The quadrupole moment Θ_xx of nitroxyl from energy bounds alone

Nitroxyl, HNO, lies in the yz plane, with z pointing from N to O and H on the +y side. It has N–H = 1.07 Å, N–O = 1.20 Å and ∠HNO = 109°. Ĥ is the Coulomb Hamiltonian of 12 electrons (4 more are frozen) in 9 orbitals: 3a′² 4a′² 5a′² 6a′² 1a″² 7a′² of Hartree–Fock (RHF) in cc-pVDZ, and the 3 virtual combinations closest to the STO-3G space. Its rounded integrals define a finite-basis problem, not the continuum one. Energies are in mEh, with totals counted from E(RHF) = −129.799 Eh. The Fock levels are 3a′ −1532 (59% on O), 4a′ −982 (48% on N), 5a′ −738 (54% on O), 6a′ −659 (54% on O), 1a″ −591 (57% on O), 7a′ −417 (49% on O), 2a″ 162 (57% on N), 8a′ 499 (57% on H) and 9a′ 759 (54% on N). Percentages are uncertified weights of orbitals on atoms and, below, of vectors in excitations i → a of the RHF determinant (only the largest are listed).

ψ is the lowest of 1316 ¹A′ states (in Cs), and A is the quadrupole moment Θ_xx, ½Σq(3x² − r²) over all charges q, about the centre of nuclear charge (in ea₀²). Operators are projected on these states. Enclose ⟨A⟩ in ψ from the concavity of the lowest energy of Ĥ + λA, using a sharp floor under the second level and these trial states, found anew at each λ in fixed orbitals: Ritz vectors in the Hartree–Fock determinant's Krylov spaces. Bounds are rounded outwards. Widths are taken from the printed bounds; other table entries, intermediate steps and diagnostics use unrounded values.

As exceptions, the worked example's bounds on ⟨A⟩, its δ, each λ* and ratios quoted in the text come from the printed numbers. The Ritz bound U is rounded up, and Temple's L down.

Shell by shell, RHF gives −10.346 (nuclei and frozen electrons) + 2×0.224 (3a′) + 2×1.442 (4a′) + 2×1.302 (5a′) + 2×1.354 (6a′) − 2×0.479 (1a″) + 2×1.612 (7a′) ≈ 0.6. A's spectrum lies between A₋ = −6.5 and A₊ = 8.5. With ψ as a trial state, the lowest ¹A′ level of Ĥ + λ(A − 0.6) obeys E₀(λ) ≤ E₀(0) + λ(⟨A⟩ − 0.6). So ⟨A⟩ is enclosed by a Ritz bound U ≥ E₀(0) and Temple's L = E − σ²/(β − E) ≤ E₀(±λ), where E and σ are a trial state's mean energy and spread. β is the second level (at λ = 0, 88% 7a′² → 2a″²) rounded down, and is proved by an untimed Cholesky factorization after lifting the lowest state. λ is in mEh per ea₀².

Krylov 6 (6 functions) has U = −128.18. At λ = 20, L = −128.358 − 30.468²/(76 + 128.358) ≈ −132.91, so ⟨A⟩ ≥ 0.6 + (−132.91 + 128.18)/20 ≈ 0.36. At λ = −20, L = −131.154 − 35.367²/(178 + 131.154) > −135.21, so ⟨A⟩ ≤ 0.6 + (−128.18 + 135.21)/20 ≈ 0.96.
λ | E | σ | β | L | ⟨A⟩
−100 | −175.57 | 54.7 | 204 | −183.46 | ≤ 1.16
−50 | −141.61 | 41.3 | 248 | −146.00 | ≤ 0.96
−20 | −131.15 | 35.4 | 178 | −135.21 | ≤ 0.96
−10 | −129.28 | 33.8 | 154 | −133.31 | ≤ 1.12
−5 | −128.63 | 33.0 | 141 | −132.69 | ≤ 1.51
0 | −128.19 | 32.4 | 129 | −132.27 | –
5 | −127.94 | 31.8 | 116 | −132.09 | ≥ −0.19
10 | −127.89 | 31.3 | 103 | −132.13 | ≥ 0.20
20 | −128.36 | 30.5 | 76 | −132.91 | ≥ 0.36
50 | −134.33 | 30.2 | −8 | −141.57 | ≥ 0.33
100 | −158.90 | 36.8 | −149 | −295.62 | ≥ −1.08

Summed over excited states, the uncertified curvature −E₀″(0) is χ = 2×0.599²/530 (67% 7a′ → 8a′) + 2×0.572²/826 (48% 5a′ → 8a′) + 2×0.696²/991 (26% 4a′ → 8a′) + 2×0.577²/1119 (13% 6a′ → 9a′) + … ≈ 0.00803. If the uncertainty δ = U − L(0) = 4.09 and χ stayed constant, ±λ would give a width of 2δ/λ + χλ, which is least, 0.51, at λ* = √(8.18/0.00803) ≈ 32. Of the actual 0.60, rounding aside, about 63% comes from the errors of L, 27% from curvature and the rest from the error of U.

For each trial space, trying round λ in a range set by λ*, the excitation gap and A's spread, and with the width in units of 0.104, the distance from RHF's 0.566 to the uncertified true 0.670:
trial | dimension | ms each | δ | λ* | best λ tried | lower | upper | width
RHF | 1 | <0.1 | 1900 | 690 | 20, −100 | A₋ | A₊ | 140
Krylov 2 | 2 | 2 | 180 | 210 | 50, −100 | A₋ | 3 | 91
Krylov 4 | 4 | 3 | 23 | 76 | ±50 | −0.4 | 1.3 | 16
Krylov 6 | 6 | 4 | 4.1 | 32 | ±20 | 0.36 | 0.96 | 5.8
Krylov 8 | 8 | 5 | 0.75 | 14 | ±10 | 0.54 | 0.79 | 2.4
Krylov 12 | 12 | 8 | 0.074 | 4.3 | ±5 | 0.631 | 0.703 | 0.69
Krylov 16 | 16 | 10 | 0.0078 | 1.4 | ±1 | 0.657 | 0.682 | 0.24

From Krylov 6 to Krylov 16, δ shrinks 530-fold and the width 24-fold. The RHF value, 0.5655, is first excluded by Krylov 12, and Krylov 16 proves that correlation in this space raises ⟨A⟩ by 0.091 to 0.117 ea₀². ⟨A⟩ is positive, as Krylov 6 is the first to prove. Of the uncertified shift, 0.104, changes of occupation (chiefly 1a″ −0.086, 7a′ −0.021, 2a″ +0.097, 8a′ +0.035 and 9a′ +0.030) supply 0.075. The other 0.029 is off-diagonal, A_pq times the density matrix, with its largest terms from 7a′–8a′ (2×0.769×0.0409 ≈ 0.063), 4a′–9a′ (2×0.670×(−0.0124) ≈ −0.017) and 1a″–2a″ (2×0.201×(−0.0308) ≈ −0.012).

Varying N–O, with new orbitals but λ kept near its best value above, Krylov 16 gives:
N–O | RHF value | β − U | δ | λ | lower | upper
1.00 Å | 1.16 | 354 | 0.0025 | ±1 | 1.231 | 1.245
1.20 Å | 0.57 | 258 | 0.0078 | ±1 | 0.657 | 0.682
1.40 Å | 0.15 | 209 | 0.011 | ±2 | 0.265 | 0.296
1.60 Å | −0.05 | 184 | 0.067 | ±5 | 0.029 | 0.119
1.90 Å | 0.07 | 116 | 2.4 | ±5 | −0.4 | 0.7

So ⟨A⟩ falls at each step up to 1.60 Å.